Temple's bound with a proved gap for a 14-site piece of the square lattice in the Hubbard model

The sites, with one orbital each, lie on a square grid:

 1   2   3   4
 5   6   7   8   9  10
        11  12  13  14

The 19 nearest-neighbour bonds are 1–2–3–4, 5–6–7–8–9–10, 11–12–13–14, 1–5, 2–6, 3–7, 4–8, 7–11, 8–12, 9–13 and 10–14. The Hamiltonian is H = −t Σ hᵢⱼ + Σ εᵢnᵢ + U Σ nᵢ↑nᵢ↓, where hᵢⱼ = Σσ (c†ᵢσ cⱼσ + h.c.) hops along a bond. Here t = 1 and U = 4, so energies are in units of t. The site energy εᵢ is 3 on sites 3 and 12, and 0 elsewhere.

With four electrons and total spin 0, this finite lattice model has 3,185 multiplets, with energies E₀ ≤ E₁ ≤ …. We bound E₀ from both sides, using only products of the Hamiltonian with vectors.

Bounds are rounded outwards: lower ones (including Temple's ρ) down, and upper ones (the mean energies) up. Differences and percentages come from the printed numbers.

Temple's inequality says that a state with mean energy m and variance σ² gives E₀ ≥ m − σ²/(ρ − m), provided that m < ρ ≤ E₁. It follows from ⟨(H − E₀)(H − ρ)⟩ ≥ 0. A Ritz value for E₁ is an upper bound, so it can't serve as ρ. But the repulsion is positive, so no level Eⱼ falls as U grows, and at U = 0 all are known. The one-electron levels are −2.6433, −2.1851, −1.5969, −0.8233, −0.2853, −0.2133, 0 (twice), 0.7637, 1.2382, 1.8879, 1.9376, 3.7523 and 4.1676. Listing their occupations from the lowest up, the free singlets begin:

level | occupations | energy
E₀ | 22 | −9.6568
E₁ | 211 | −9.0686
E₂ | 121 | −8.6104
E₃ | 202 | −8.4804
E₄ | 2101 | −8.2950
E₅ | 112 | −8.0222

The free E₁ gives ρ = −9.069, but at U = 4 the best trial state has m = −8.804794, which is above it. So start from E₃ ≥ −8.481 and raise U in steps, with the start and the steps planned from the numerical low spectrum up to the final U. Eⱼ ≥ x means that at most j levels lie below x, so finding i of them in a window under x leaves at most j − i below the window, there and at all larger U. Residuals verify each value to 10⁻⁴ (0.04 s in all, without the planning).

U | known | eigenvalues found below that | conclusion
0.3 | E₃ ≥ −8.481 | −8.4961 | E₂ ≥ −8.497
1.9 | E₂ ≥ −8.497 | −8.5028 | E₁ ≥ −8.503

So ρ = −8.503 is valid at U = 4, whereas such a chain from E₂ is estimated to end near −8.62. The trial states are Lanczos vectors grown from the free ground singlet, which has Σ⟨nᵢ↑nᵢ↓⟩ = 2×0.0148 + 2×0.0358 + 2×0.0012 + 2×0.0027 + 2×0.0179 + 2×0.0640 + 2×0.0464 = 0.3656, and so m ≈ −9.6568 + 4×0.3656. The tridiagonal matrix begins with −8.19, 0.21, 2.76, 4.88, 4.59 on its diagonal and 2.14, 3.29, 6.56, 5.58 beside it. Lehmann's bound is Temple's for the vector of the same Krylov space that makes it highest. Widths are shares of the 0.611 that m gains in all.

Lanczos steps | m ≥ E₀ | σ² | ρ − m | Temple | width | Lehmann | width
0 | −8.194 | 4.58 | −0.309 | no bound | – | no bound | –
1 | −8.7081 | 0.591 | 0.2051 | −11.59 | 472% | −11.35 | 432%
2 | −8.7647 | 0.2315 | 0.2617 | −9.65 | 145% | −9.40 | 104%
3 | −8.788 | 0.0776 | 0.285 | −9.07 | 46% | −8.98 | 31%
4 | −8.796 | 0.0400 | 0.293 | −8.94 | 24% | −8.873 | 13%
6 | −8.8027 | 0.0103 | 0.2997 | −8.838 | 5.8% | −8.820 | 2.8%
8 | −8.804127 | 0.002552 | 0.301127 | −8.8127 | 1.4% | −8.8083 | 0.68%
10 | −8.80462 | 0.000814 | 0.30162 | −8.8074 | 0.45% | −8.8059 | 0.21%
12 | −8.80476 | 0.000170 | 0.30176 | −8.80533 | 0.093% | −8.80506 | 0.049%
15 | −8.804794 | 0.000018 | 0.301794 | −8.804854 | 0.0098% | −8.804823 | 0.0047%

Taking E₀ ≈ −8.804794, after three steps the upper bound is off by 0.017 and Temple's by 0.27. The inequality allows the admixed states to sit at ρ, 0.302 above E₀, while their typical excitation energy σ²/(m − E₀) is 0.0776/0.017 ≈ 4.6. The numerical E₁ ≈ −8.166 in place of ρ would narrow Temple's last bracket by a factor of 2.12. Temple's last bound is −8.804854, and Lehmann's best gives −8.804823 ≤ E₀ ≤ −8.804794. This singlet is nondegenerate, with the next at least 0.301794 higher.